Magnetization steps of spins 3/2 on a doubly bridged pair of triangles

All 6 sites have spin s = 3/2. H = Σ J Sᵢ·Sⱼ over 8 bonds:
J = 2 on 1–3, 4–6
J = 1 on 1–2, 2–3, 2–5, 3–4, 4–5, 5–6
Bound the lowest energy E(S) of each total spin. With M the total Sᶻ, which M are provably the ground state's in H − hM?

Bounds on E(S) are rounded outwards (lower ones down, upper ones up), and the largest ε is rounded up. Gaps, steps and percentages come from the printed numbers.

The polarized state has E(9) = 6×2.25 + 2×4.5 = 22.5. A magnon Σ uᵢS⁻ᵢ lowers this by ε if εuᵢ = Σⱼ J sⱼ(uᵢ − uⱼ). Here Σⱼ J sⱼ is 4.5 on {1,2,5,6} and 6 on {3,4}, which leads to ε(ε − 9/2)(ε − 15/2)(ε³ − 18ε² + (369/4)ε − 108) = 0. The largest ε is the top root of ε³ − 18ε² + (369/4)ε − 108, just under 9.4387. With each spin split into 2s spins 1/2, magnons are bosons whose hard cores and SᶻSᶻ repulsion (J > 0) only raise the energy, so E(9 − k) ≥ 22.5 − 9.4387k, and ε is the saturation field.

For S = 7, split H − 8M into solvable pieces, whose minima add up to a lower bound. S(A) sums the spins on the sites A, and a ⊗ b → c gives the sizes of two spins and of their sum. M′ is a piece's own M:
  0.5 S₁·S₃ − 1.5M′ is least at 3/2 ⊗ 3/2 → 2: 0.5×(−0.75) − 1.5×2 = −3.375; likewise S₄·S₆
  S₂·S₅ − 3M′ is least at 3/2 ⊗ 3/2 → 2: −0.75 − 3×2 = −6.75
  0.5 S₃·S(1,4) − 1.5M′ is least at 3/2 ⊗ 3 → 5/2: 0.5×(−3.5) − 1.5×(5/2) = −5.5; likewise S₄·S(3,6)
  0.5 S(1,2,3)² − 3.5M′ is least at spin 5/2: 0.5×8.75 − 3.5×(5/2) = −4.375; likewise S(4,5,6)²
Bonds in several pieces get their full J: 1 + 2×0.5 = 2 on 1–3; 2×0.5 = 1 on 3–4 (and bonds equivalent by symmetry). The pieces' fields total 3.5 + 2×1.5 = 6.5 on 1, 6; 3.5 + 3 = 6.5 on 2, 5; 3.5 + 3×1.5 = 8 on 3, 4. The field missing on single spins costs at most 4×1.5×(3/2) = 9. Subtract the squares' s(s+1) terms, 11.25. The sum is −2×3.375 − 6.75 − 2×5.5 − 2×4.375 − 9 − 11.25 = −53.5, so at M = S, E(S) ≥ −53.5 + 8S.

A moment bound minimizes ⟨H⟩ requiring only ⟨O†O⟩ ≥ 0 for spin polynomials O of a given degree (at degree 3, scalars and vectors on connected sites), and that S² acts as S(S+1) in the moments used. From degree 2 it also uses two facts about a sector's lowest state: ⟨[H, Sᵢ·Sⱼ×Sₖ]⟩ = 0, and ⟨[O, [H, O]]⟩ ≥ 0 for O = Σ c Sᵢ·Sⱼ. At S = 7 the sizes are 9 (<0.1 s), 75 (<0.1 s) and 282 (0.2 s) moments. Certified bounds on E(S), with the pieces retuned for each S:
S | multiplets | magnons ≥ | pieces ≥ | degree 1 ≥ | degree 2 ≥ | degree 3 ≥ | trial ≤
8 | 5 | 13.061 | 12.000 | 6.021 | 12.893 | 13.061 | 13.062
7 | 15 | 3.622 | 2.500 | −1.282 | 4.655 | 4.880 | 4.886
6 | 35 | −5.817 | −4.000 | −7.381 | −2.220 | −1.957 | −1.943
5 | 64 | −15.255 | −10.500 | −12.370 | −7.795 | −7.479 | −7.439
4 | 96 | −24.694 | −15.000 | −16.376 | −12.272 | −11.963 | −11.870
3 | 120 | −34.133 | −19.000 | −19.576 | −15.773 | −15.486 | −15.300
2 | 120 | −43.571 | −21.500 | −21.976 | −18.366 | −18.112 | −17.952
1 | 90 | −53.010 | −23.500 | −23.576 | −20.088 | −19.849 | −19.759
0 | 34 | −62.449 | −24.000 | −24.376 | −20.924 | −20.651 | −20.605

Relative to the spectrum's width, about 22.5 + 20.605 = 43.105, the worst gaps to the trial energies are 97.1% for magnons (at S = 0), 8.7% for pieces (at S = 1), 16% for degree 1 (at S = 8), 1.1% for degree 2 (at S = 3) and 0.43% for degree 3 (at S = 3).

M = S is lowest wherever its trial energy − hS is below the lower bound − hS′ of every other spin S′. That proves these steps below saturation:
  M = 0 between h = 0 and −19.849 + 20.605 = 0.756
  M = 1 between h = −19.759 + 20.651 = 0.892 and −18.112 + 19.759 = 1.647
  M = 2 between h = −17.952 + 19.849 = 1.897 and −15.486 + 17.952 = 2.466
  M = 3 between h = −15.3 + 18.112 = 2.812 and −11.963 + 15.3 = 3.337
  M = 4 between h = −11.87 + 15.486 = 3.616 and −7.479 + 11.87 = 4.391
  M = 5 between h = −7.439 + 11.963 = 4.524 and −1.957 + 7.439 = 5.482
  M = 6 between h = −1.943 + 7.479 = 5.536 and 4.88 + 1.943 = 6.823
  M = 7 between h = 4.886 + 1.957 = 6.843 and 13.061 − 4.886 = 8.175
  M = 8 between h = 13.062 − 4.88 = 8.182 and 22.5 − 13.062 = 9.438
The widest of these, at 7/9 of the full M, spans 14% of the saturation field.